A particle in a polyomino of 17 squares

· · · · A · · ·
· B C D E F G H
I J K L M N · ·
· · O P Q · · ·

A to Q are unit squares. Bound the lowest eigenvalue λ of the continuum −∇² in the lettered region, with ψ = 0 on its walls. Is the five-point finite-difference eigenvalue a bound here?

Bounds are rounded outwards (lower ones down, upper ones up). Gaps and percentages come from the printed bounds.

Enlarging the region lowers λ, so the enclosing 8×4 box gives λ ≥ π²(1/64 + 1/16) ≥ 0.7710. Rounding it into a disc of the same area 17 also lowers it (Faber–Krahn), so λ ≥ 2.4048²π/17 ≥ 1.068. Along a wall-to-wall chord of length ℓ, the kinetic energy is at least π²/ℓ² per unit probability. Summed over the axis-parallel chords through a point, 1/ℓ² is 1/49 + 1/16 = 65/784 in E; 1/36 + 1/16 = 13/144 in M; 1/49 + 1/9 = 58/441 in C and D; 1/36 + 1/9 = 5/36 in K and L; 1/16 + 1/9 = 25/144 in Q; 1/9 + 1/9 = 2/9 in O and P; and no less in A, B, F, G, H, I, J and N. So λ ≥ 65π²/784 ≥ 0.8182.

The inscribed 3×3 rectangle CDEKLMOPQ gives λ ≤ 2π²/9 ≤ 2.194. A better trial state mixes the normalized ground states of two rectangles, each extended by zero: u₁ on CDEKLMOPQ (3×3, level 2.194) and u₂ on BCDEFJKLMN (5×2, level 2.863). Where they overlap, (∫uᵢuⱼ, ∫∇uᵢ·∇uⱼ) is (0.733, 1.10) for u₁u₂. These are rounded to the safe side, and ψ = 5u₁ + 2u₂ has ∫ψ² ≥ 43.66 and ∫|∇ψ|² ≤ 88.302, so λ ≤ 2.023.

Hersch's method gives each shared edge its own number p, and adds p∫ψ² over that edge to the energy on one side and −p∫ψ² on the other, which changes nothing in total. Each square then separates into intervals with these Robin coefficients at their ends (∞ at walls), and λ is at least the lowest square's level. The table gives each interval's two coefficients and its ground state, with rounded constants and coordinates measured within the square, and adds up the exact levels, each rounded down.

square | x ends: ground state | y ends: ground state | level ≥
A | (∞, ∞): sin(πx) | (−2.88, ∞): sinh(2.86(1−y)) | 9.869 − 8.187 = 1.682
B | (∞, −0.85): sin(0.661x) | (−0.56, ∞): sin(1.10(1−y)) | 0.436 + 1.209 = 1.645
C | (0.85, −0.31): sin(0.483x + 0.52) | (−0.48, ∞): sin(1.19(1−y)) | 0.233 + 1.407 = 1.640
D | (0.31, −0.06): cos(0.462x − 0.59) | (−0.47, ∞): sin(1.20(1−y)) | 0.213 + 1.431 = 1.644
E | (0.06, 1.04): cos(0.915x − 0.065) | (−0.35, 2.88): sin(0.897(1−y) + 0.30) | 0.836 + 0.804 = 1.640
F | (−1.04, 2.86): sinh(0.855(1−x) + 0.31) | (−0.04, ∞): sin(1.54(1−y)) | −0.732 + 2.386 = 1.654
G | (−2.86, 2.88): sinh(2.86(1−x) + 2.8) | (∞, ∞): sin(πy) | −8.180 + 9.869 = 1.689
H | (−2.88, ∞): sinh(2.86(1−x)) | (∞, ∞): sin(πy) | −8.187 + 9.869 = 1.682
I | (∞, −2.88): sinh(2.86x) | (∞, ∞): sin(πy) | −8.187 + 9.869 = 1.682
J | (2.88, −1.42): sinh(1.35x + 0.51) | (∞, 0.56): sin(1.86y) | −1.832 + 3.470 = 1.638
K | (1.42, −0.38): sin(0.608x + 0.40) | (1, 0.48): cos(1.13y − 0.73) | 0.369 + 1.271 = 1.640
L | (0.38, 0.28): cos(0.789x − 0.45) | (0.65, 0.47): cos(1.01y − 0.57) | 0.623 + 1.017 = 1.640
M | (−0.28, 1.28): sin(0.691(1−x) + 0.49) | (1.04, 0.35): cos(1.08y − 0.77) | 0.477 + 1.166 = 1.643
N | (−1.28, ∞): sinh(0.943(1−x)) | (∞, 0.04): sin(1.60y) | −0.889 + 2.546 = 1.657
O | (∞, −0.38): sin(1.28x) | (∞, −1): y | 1.645
P | (0.38, 0.33): cos(0.818x − 0.43) | (∞, −0.65): sin(0.990y) | 0.669 + 0.979 = 1.648
Q | (−0.33, ∞): sin(1.33(1−x)) | (∞, −1.04): sinh(0.348y) | 1.761 − 0.121 = 1.640

Hence λ ≥ 1.638, set by J. Subdividing tightens this. Each row below uses the optimal p on its grid for the lower bound, and Rayleigh–Ritz with piecewise biquadratic functions for the upper one. Graded parts grow as 1:3:5:… from both ends.

parts per side | numbers p | functions | lower | upper | gap/upper | time
1 | 22 | 45 | 1.643 | 1.752 | 6.2% | 5 ms
2 equal | 112 | 225 | 1.679 | 1.739 | 3.5% | 30 ms
4 equal | 496 | 993 | 1.705 | 1.734 | 1.7% | 60 ms
8 equal | 2080 | 4161 | 1.719 | 1.732 | 0.75% | 0.2 s
8 graded | 2080 | 4161 | 1.7246 | 1.7310 | 0.37% | 0.2 s
16 graded | 8512 | 17025 | 1.7289 | 1.7308 | 0.11% | 1.0 s

The certificate's 1.638 closes 86% of the gap between Faber–Krahn's 1.068 and the upper bound 1.7308.

On a box, the five-point Laplacian always underestimates λ. On this region it gives, in floating point:

spacing | inner points | eigenvalue | verdict
1/2 | 45 | 1.7739 | too high
1/3 | 118 | 1.7632 | too high
1/4 | 225 | 1.7554 | too high
1/6 | 541 | 1.7467 | too high
1/8 | 993 | 1.7421 | too high
1/12 | 2305 | 1.7377 | too high
1/16 | 4161 | 1.7356 | too high
1/24 | 9505 | 1.7336 | too high

So it is not a lower bound here.